Ground-state bootstrap of a soft mode with two components

On the whole of ℝ², with ħ = 1, H = ½(p_x² + p_y²) + V and
  V = −(x² + y²) + 0.25(x² + y²)² + 0.5(x² + y²)³ + (x + y) + (x³ − 3xy²).
Bound the ground energy E₀ on both sides.

Bounds, including derived ones, are rounded outwards (lower ones down, upper ones up). Widths, growth factors and percentages come from the printed numbers.

Expanded, V = 0.5x⁶ + 1.5x⁴y² + 1.5x²y⁴ + 0.5y⁶ + 0.25x⁴ + 0.5x²y² + 0.25y⁴ + x³ − 3xy² − x² − y² + x + y. The partial derivatives of V are
  V_x = 3x⁵ + 6x³y² + 3xy⁴ + x³ + xy² + 3x² − 3y² − 2x + 1
  V_y = 3x⁴y + 6x²y³ + 3y⁵ + x²y + y³ − 6xy − 2y + 1
Stationarity, ⟨[H, O]⟩ = 0, gives
  O = xp_x: ⟨p_x²⟩ = 3⟨x⁶⟩ + 6⟨x⁴y²⟩ + 3⟨x²y⁴⟩ + ⟨x⁴⟩ + ⟨x²y²⟩ + 3⟨x³⟩ − 3⟨xy²⟩ − 2⟨x²⟩ + ⟨x⟩
  O = yp_y: ⟨p_y²⟩ = 3⟨x⁴y²⟩ + 6⟨x²y⁴⟩ + 3⟨y⁶⟩ + ⟨x²y²⟩ + ⟨y⁴⟩ − 6⟨xy²⟩ − 2⟨y²⟩ + ⟨y⟩
  O = p_x: 3⟨x⁵⟩ + 6⟨x³y²⟩ + 3⟨xy⁴⟩ + ⟨x³⟩ + ⟨xy²⟩ + 3⟨x²⟩ − 3⟨y²⟩ − 2⟨x⟩ + 1 = 0
  O = p_y: 3⟨x⁴y⟩ + 6⟨x²y³⟩ + 3⟨y⁵⟩ + ⟨x²y⟩ + ⟨y³⟩ − 6⟨xy⟩ − 2⟨y⟩ + 1 = 0
So E₀ = ⟨ε⟩, with ε = 2x⁶ + 6x⁴y² + 6x²y⁴ + 2y⁶ + 0.75x⁴ + 1.5x²y² + 0.75y⁴ + 2.5x³ − 7.5xy² − 2x² − 2y² + 1.5x + 1.5y.

Every state has ⟨O†O⟩ ≥ 0, and the ground state also has ⟨O†[H, O]⟩ ≥ 0, as O cannot lower its energy. For O = ∂_x + W, with a polynomial W, these are ⟨P⟩ ≥ 0 and ⟨N⟩ ≥ 0, where
  P = xV_x + W² − W_x, N = ½V_xx − 2WV_x + 0.5|∇W|², and likewise in the other variables.

From below:
  O = ∂_x + 0.6 + 0.5x + 0.1y + 0.2x² − 0.4xy − 0.6y² + 0.9x³ − 0.2x²y + 0.4xy²: P₁ = 3.81x⁶ − 0.36x⁵y + 6.76x⁴y² − 0.16x³y³ + 3.16x²y⁴ + 0.36x⁵ − 0.8x⁴y − 0.76x³y² − 0.08x²y³ − 0.48xy⁴ + 1.94x⁴ − 0.18x³y + 1.28x²y² + 0.56xy³ + 0.36y⁴ + 4.28x³ − 0.6x²y − 3.2xy² − 0.12y³ − 4.21x² + 0.02xy − 1.11y² + 1.2x + 0.52y − 0.14
  O = ∂_y + 0.6 + 0.2x + 0.8y − 1.3xy − 0.3y² + 0.7x²y − 0.3xy² + 0.7y³: P₂ = 3.49x⁴y² − 0.42x³y³ + 7.07x²y⁴ − 0.42xy⁵ + 3.49y⁶ − 1.82x³y² + 0.36x²y³ − 1.64xy⁴ − 0.42y⁵ + 0.28x³y + 3.69x²y² + 0.58xy³ + 2.21y⁴ + 0.32x²y − 8.56xy² + 0.36y³ − 0.66x² − 0.64xy − 3.82y² + 1.54x + 2.56y − 0.44
  ε − 0.5P₁ − 0.49P₂ + 0.02V_x = 0.095x⁶ + 0.18x⁵y + 0.9099x⁴y² + 0.2858x³y³ + 0.9557x²y⁴ + 0.2058xy⁵ + 0.2899y⁶ − 0.12x⁵ + 0.4x⁴y + 1.3918x³y² − 0.1364x²y³ + 1.1036xy⁴ + 0.2058y⁵ − 0.22x⁴ − 0.0472x³y − 0.9481x²y² − 0.5642xy³ − 0.5129y⁴ + 0.38x³ + 0.1432x²y − 1.6856xy² − 0.1164y³ + 0.4884x² + 0.3036xy + 0.3668y² + 0.1054x − 0.0144y + 0.3056
This is 0.29 plus a sum of squares, whose exact Gram matrix has size 10.
Hence E₀ ≥ 0.29.

Give weight 1 to x and y and weight 3 to each momentum. Both conditions, for all O up to a total weight, and stationarity, for products of two such O, form a semidefinite program in the moments. Its least and greatest ⟨H⟩ bound E₀, and its duals are checked exactly. The width between the bounds is relative to the zero-point energy, E₀ − min V ≈ 2.92.

constraints | free moments | lower | upper | width | seconds
⟨V⟩ with position moments only | 27 | −2.4468 | none | — | 0.02
weight 3, without ⟨O†[H, O]⟩ ≥ 0 | 24 | 0.31 | none | — | 0.03
weight 3 (12 operators) | 33 | 0.31 | 1.55 | 0.42 | 0.06
weight 4 (21 operators) | 60 | 0.455 | 0.547 | 0.032 | 0.3
weight 5 (33 operators) | 94 | 0.4694 | 0.487 | 0.0060 | 1
weight 6 (51 operators) | 126 | 0.471875 | 0.47216 | 9.8×10⁻⁵ | 4
weight 7 (75 operators) | 177 | 0.47190990 | 0.47191044 | 1.8×10⁻⁷ | 14

Trial states give E₀ ≤ 0.63 (Hartree product) and E₀ ≤ 0.47191003 (44 oscillator states a variable). The bootstrap's upper bound passes the first at weight 4.

With constraints left out at weight 5, each bound's distance from the opposite end of the best interval, [0.47190990, 0.47191003], grows by the factor in brackets:

restriction | lower | upper
momenta appear in no product | 0.458 (×5.5) | 1.26 (×52)
no O above weight 3 mixes variables | 0.437 (×14) | 0.95 (×32)
⟨O†[H, O]⟩ ≥ 0 only to weight 4, stationarity kept | 0.4670 (×2.0) | 0.499 (×1.8)
⟨O†O⟩ only to weight 4 | 0.461 (×4.3) | 0.528 (×3.7)
no O of weight 5 acts on x | 0.4621 (×3.9) | 0.528 (×3.7)

The same constraints bound other means. The further columns are uncertified.

mean of | certified at weight 5 | a loose optimum at weight 3, without ⟨O†[H, O]⟩ ≥ 0 | Hartree product state
x | [−0.376, −0.349] | −0.26 | −0.38
y | [−0.255, −0.239] | −0.24 | −0.18
x² | [0.436, 0.453] | 0.45 | 0.43
y² | [0.294, 0.307] | 0.37 | 0.24
xy | [0.0284, 0.0360] | −0.0028 | 0.068
x⁴ | [0.448, 0.467] | 0.48 | 0.41
p_x² | [1.002, 1.032] | 0.96 | 1.00

The covariance of x and y is in [−0.068, −0.047], so they are anticorrelated. The variance of x is at least 0.294, so the dipole sum rule makes its polarizability at least 4 × 0.294² ≥ 0.345. A Gaussian with variances 0.24 and 0.2, centred at (−0.31, −0.19), gives E₀ ≤ 0.738, above the best upper bound by 9.1% of the zero-point energy.